The first electron miniband of a GaAs/AlGaAs superlattice with two layers in 7 nm

At zero in-plane momentum, an electron's envelope u(z) has H = −(d/dz) p (d/dz) + V, with p = (38.1/m) meV nm² for a relative mass m. These model layers repeat without end:

layer | material | d (nm) | V (meV) | m
1 | Al0.3Ga0.7As | 3 | 250 | 0.092
2 | GaAs | 4 | 0 | 0.067

Enclose miniband 1 for all Bloch vectors, in meV.

All bounds are rounded outwards (lower ones down, upper ones up). Widths, gaps and percentages come from the printed bounds.

A free (Neumann) cut lets u jump, so it can only lower the levels. A hard (Dirichlet) one forces u = 0, and can only raise them. Neither leaves any dependence on the Bloch vector. Cutting all two interfaces leaves boxes with levels V + p(jπ/d)², from j = 0 if free and j = 1 if hard. Here p ≈ 414.1, 568.7 and pπ²/d² ≈ 454.1, 350.8. Rounded outwards, the free levels start 0, 250 and the hard ones 351, 705.

Each level is certified by a count. A layer's solution with end values u and w gives ⟨H − E⟩ = a(u² + w²) − 2buw, where q = √(|E − V|/p), a = pq cot qd and b = pq/sin qd (hyperbolic if E < V). Adding these forms gives an exact Schur complement, a cyclic matrix in which neighbouring interfaces couple by −b (the last by +b if u is antiperiodic). So the levels below E number Σ ⌊qd/π⌋, over layers with E > V, plus that matrix's negative pivots (Wittrick–Williams).

By Floquet theory the bottom of miniband 1 is the first periodic level. At E = 79.7, with p and q unrounded in the later columns:

layer | E − V | q | qd | a | b
1 | −170.3 | 0.6413 | 1.924 | 277.145 | 79.264
2 | 79.7 | 0.3744 | 1.497 | 15.634 | 213.463

From the interface before layer 1, the diagonal is 292.779, 292.779 and the corner entry −292.727. These rounded entries have pivots 293, 0.10, of the same signs as the exact ones, so the count is 0 + 0 = 0 and the bottom is above 79.7.

The top of miniband 1 is the first antiperiodic level. At E = 119.2:

layer | E − V | q | qd | a | b
1 | −130.8 | 0.5620 | 1.686 | 249.284 | 89.300
2 | 119.2 | 0.4578 | 1.831 | −69.416 | 269.448

From the interface before layer 1, the diagonal is 179.868, 179.868 and the corner entry 180.148. These rounded entries have pivots 180, −0.56, of the same signs as the exact ones, so the count is 0 + 1 = 1 and the top is below 119.2.

Bisecting on the same count gives the levels for each choice of cut:

cut at | bottom ≥ | top ≤ | excess over the last row's width | time
every interface | 0 | 351 | 790% | –
middle of layer 1 only | 79.71 | 119.14 | none to these digits | 40 ms on average
middle of layer 2 only | 79 | 288 | 430% | –
no cut | 79.71 | 119.14 | – | 28 ms

With no cut, the bottom is also at most 79.72 and the top at least 119.13, so the width lies in [39.41, 39.43]. Miniband 2 starts in [287.56, 287.57], so the gap above lies in [168.42, 168.44].